Weighted cluster bounds for the ionic Hubbard model on the kagome strip at n = 6/5

Spin-½ electrons move on an infinite one-dimensional lattice with sites A, B, C, D and E in each cell. Each cell's bonds, with the far end's cell offset in brackets, are of three types:
  α (spokes): A–B, A–C, A–D, A–E
  β (edges): B–D, C–E
  γ (edges): D–B(1), E–C(1)
Coordination numbers are 4 for A, and 3 for B, C, D and E.

  H = −Σ_bonds t T_ij + Σ_sites [U d_i + ε n_i],

with T_ij = Σ_σ (c†_iσ c_jσ + h.c.), n_i = n_i↑ + n_i↓ and d_i = n_i↑ n_i↓. Here t = 1 and U = 4; ε = 0.5 on A; ε = −0.5 on B, C, D and E. There are n = 6/5 electrons per site, or 6 per cell, and e is the ground-state energy per site. How well do clusters of 2 to 8 sites, and stars, bound e from below?

Bounds are rounded outwards (lower ones down, upper ones up), and levels are rounded down unless marked “about”. Unless stated otherwise, gaps and percentages come from the printed numbers.

Single bonds. Sharing each site's terms equally among its bonds writes H − μ Σ n_i, with μ = 4.8, as a sum of two-site operators h.
  α, 4 per cell (1 = A, 2 = B): h = −T_12 + d_1 + (4/3) d_2 − 1.075 n_1 − (53/30) n_2. With N = 0 to 4 electrons the lowest levels are 0, −2.4790, −4.3790, −4.1118 and −3.35.
  β, 2 per cell (1 = B, 2 = D): h = −T_12 + (4/3)(d_1 + d_2) − (53/30)(n_1 + n_2). The levels are 0, −83/30, −43/15 − (2/3)√10 ≥ −4.9749, −149/30 and −4.4.
  γ, 2 per cell (1 = D, 2 = B): the same h as β.
A cell has ⟨Σ n_i⟩ = 6, so e ≥ [4 × (−4.379) + 2 × (−4.9749) + 2 × (−4.9749) + 4.8 × 6]/5 ≥ −1.7232.

Stars. Give each site its own terms, with μ = 2.8, and half of each of its bonds. Its neighbours then enter through a single orbital 2, with hopping ½√(Σt²).
  A: Σt² = 4 × 1², so h = −T_12 + 4 d_1 − 2.3 n_1, with lowest levels 0, −1.15 − 0.05√929 ≥ −2.6740, −3.5438, −1.45 − 0.05√689 ≥ −2.7625 and −0.6 for N = 0 to 4.
  B, C, D and E: Σt² = 3 × 1², so h = −√0.75 T_12 + 4 d_1 − 3.3 n_1, with lowest levels 0, −1.65 − 0.05√1389 ≥ −3.5135, −4.4487, −2.95 − 0.05√349 ≥ −3.8841 and −2.6 for N = 0 to 4.
So e ≥ [−3.5438 + 4 × (−4.4487) + 2.8 × 6]/5 ≥ −0.9078.

Upper bounds come from trial states. Uncorrelated sites, filled at random so as to minimize just the on-site terms, have energy 0.4. A Hartree–Fock state in a doubled cell (local spins up to 0.28, hardly any net spin) gives e ≤ −0.4224. Matrix-product states of bond dimension 16, 40 and 100 give e ≤ −0.4923, −0.5203 and −0.5293. A gap is the distance from a lower bound to −0.5293, relative to the energy 0.4 + 0.5293 = 0.9293 gained over the uncorrelated sites.

Anderson's clusters. Averaging a ground state over the lattice's symmetries keeps its energy and gives equivalent terms equal means. The equivalent sites are B ~ C ~ D ~ E. So if a cluster operator h has the same total coefficient, for each type of term, as one cell of H − μ Σ n_i, then 5e − 6μ = ⟨h⟩, which is at least the lowest level λ of h over all sectors of particle number and Sᶻ. Each bound has its own best μ, and a cluster's means refer to a mixture of the lowest states of h with the right density. Several clusters (I, II, …) may share h, and then their λ add. In equal sharing, each of them counts once for every symmetric copy that it has per cell. The table gives the lower bound on e when each total is shared equally, and when the shares are optimized. Sites are named by position, so B1 is site B of cell 1.
row | sites | shape | bonds | largest sector | equal weights | optimized | gap | seconds
(a) | A0 B0 D0; A0 D0 B1 | triangle; path | 2α 1β; 1α 1γ | 9 | −1.1010 | −0.8026 | 29% | <0.1
(b) | A0 B0 D0; B0 D0 B1 | triangle; path | 2α 1β; 1β 1γ | 9 | −1.1698 | −0.8039 | 30% | <0.1
(c) | A0 B0 D0 B1 | triangle, one dangling site | 2α 1β 1γ | 36 | −0.7913 | −0.7499 | 24% | <0.1
(d) | A0 B0 D0 E0 B1 | triangle, two dangling sites | 3α 1β 1γ | 100 | −0.9859 | −0.7497 | 24% | 0.2
(e) | D0 A1 B1 D1 B2 | triangle, two dangling sites | 2α 1β 2γ | 100 | −0.8090 | −0.7336 | 22% | <0.1
(f) | A0 B0 C0 D0 E0 B1 | two triangles, one dangling site | 4α 2β 1γ | 400 | −0.8110 | −0.7187 | 20% | 0.4
(g) | A0 B0 C0 D0 E0 B1 C1 | two triangles, two dangling sites | 4α 2β 2γ | 1225 | −0.7374 | −0.7012 | 18% | 0.6
(h) | A0 B0 C0 D0 E0 A1 B1 C1 | two triangles, 6-ring | 6α 2β 2γ | 4900 | −0.7263 | −0.6640 | 14% | 7
(i) | D0 E0 A1 B1 C1 D1 E1 B2 | two triangles, three dangling sites | 4α 2β 3γ | 4900 | −0.7164 | −0.6516 | 13% | 8
With equal weights (d), (e) and (f) each lose to some smaller cluster. Optimized, (g) with 7 sites beats every equal-weight row. At equal size, optimized (i) beats (h) despite having fewer bonds.

Number the sites as listed, from 1. Row (a) has bonds α 12 13, β 23 in I and α 12, γ 23 in II. Its optimized weights, at μ = 3.84, round to
  h on I = −3.89(T_12 + T_13)/2 − 2 T_23 + 3.84 d_1 + 5.08(d_2 + d_3)/2 − 3.28 n_1 − 6.3(n_2 + n_3)/2.
  h on II = −0.11 T_12 − 2 T_23 + 0.16 d_1 + 5.63 d_2 + 5.29 d_3 − 0.06 n_1 − 5.67 n_2 − 5.39 n_3.
With 0, 1, 2, … electrons the lowest levels are about 0.00, −7.12, −13.41, −13.779, −13.780, −12.39, −10.24 on I; 0.00, −7.54, −13.18, −13.274, −13.274, −13.09, −11.16 on II. The proved minima give e ≥ [−13.7797 − 13.2743 + 3.84 × 6]/5 = −0.8028. A separate certificate, not shown, has less rounded coefficients, and its own minima over all particle numbers give −0.8026.

Row (e) has bonds α 23 24, β 34, γ 13 45. Its optimized weights, at μ = 3.08, round to
  h = −4(T_23 + T_24)/2 − 2 T_34 − 2(T_13 + T_45)/2 + 4 d_2 + 2.49(d_1 + d_5)/2 + 13.51(d_3 + d_4)/2 − 2.58 n_2 − 1.52(n_1 + n_5)/2 − 12.8(n_3 + n_4)/2.
The levels are about 0.00, −9.64, −17.57, −19.96, −21.36, −22.08, −22.148, −21.04, −19.79, −17.00, −13.80. The proved minimum gives e ≥ [−22.1478 + 3.08 × 6]/5 ≥ −0.7336.

Row (f) has bonds α 12 13 14 15, β 24 35, γ 46. Its optimized weights, at μ = 3.84, round to
  h = −1.05 T_12 − 1.31(T_13 + T_15)/2 − 1.64 T_14 − 1.41 T_24 − 0.59 T_35 − 2 T_46 + 4 d_1 + 2.35 d_2 + 1.17(d_3 + d_5)/2 + 8.91 d_4 + 3.57 d_6 − 3.34 n_1 − 2.66 n_2 − 1.77(n_3 + n_5)/2 − 9.01 n_4 − 3.92 n_6.
The levels are about 0.00, −10.38, −17.03, −20.76, −23.55, −25.23, −26.56, −26.634, −26.634, −26.35, −25.70, −24.14, −21.40. The proved minimum gives e ≥ [−26.6345 + 3.84 × 6]/5 = −0.7189. A separate certificate with less rounded coefficients gives −0.7187.

Row (g) has bonds α 12 13 14 15, β 24 35, γ 46 57. In its certificate, at μ = 3.75, h is the sum over rows of the coefficient times the average of the operators.
operators | equal share | mean at equal shares (uncertified) | optimized coefficient, rounded
T_ij on α bonds, total −4:
  T_12, T_13 | 1/2 | 0.79 | −1.64
  T_14, T_15 | 1/2 | 0.69 | −2.36
d_i on B, C, D and E, total 16:
  d_2, d_3 | 1/3 | 0.33 | 3.28
  d_4, d_5 | 1/3 | 0.24 | 9.78
  d_6, d_7 | 1/3 | 0.35 | 2.94
n_i on B, C, D and E, total −17:
  n_2, n_3 | 1/3 | 1.28 | −3.71
  n_4, n_5 | 1/3 | 1.11 | −9.98
  n_6, n_7 | 1/3 | 1.31 | −3.31
The terms that leave no choice add −2(T_24 + T_35)/2 − 2(T_46 + T_57)/2 + 4 d_1 − 3.25 n_1.
The levels are about 0.00, −6.60, −12.61, −17.03, −20.33, −22.21, −23.89, −25.15, −26.009, −26.003, −25.65, −25.11, −24.18, −22.74, −20.50. The proved minimum gives e ≥ [−26.0087 + 3.75 × 6]/5 ≥ −0.7018. A separate certificate with less rounded coefficients gives −0.7012. Equal weights let ⟨n_6⟩ exceed ⟨n_4⟩ by 0.20, and the optimum brings both to about 1.24.

Reweighting (g) gains 0.0362, or 17% of its gap at equal weights. By the unrounded bounds of separate runs, reweighting only n_i gives 42% of that gain, only d_i gives 20% and only T_ij gives 4%. Reweighting all but n_i gives 24%, all but d_i gives 48% and all but T_ij gives 79%.

The gap 0.1719 of (g) splits among the terms of H by the difference of their uncertified means:
term | coefficient per site | mean in the bound | in the best trial state | part of the gap
T_ij on α bonds | −0.8 | 0.7317 | 0.7721 | −0.032
T_ij on β bonds | −0.4 | 0.7875 | 0.5692 | 0.087
T_ij on γ bonds | −0.4 | 1.3299 | 0.9526 | 0.151
d_i on A | 0.8 | 0.1850 | 0.1557 | −0.023
d_i on B, C, D and E | 3.2 | 0.3041 | 0.3049 | 0.003
n_i on A | 0.1 | 1.0507 | 0.9838 | −0.007
n_i on B, C, D and E | −0.4 | 1.2373 | 1.2540 | −0.007

Result: −0.6516 ≤ e ≤ −0.5293, a gap of 13%. The lower bound comes from row (i), by a separate certificate that is not shown. The best mean-field energy found, −0.4224, is too high by 0.1069 to 0.2292.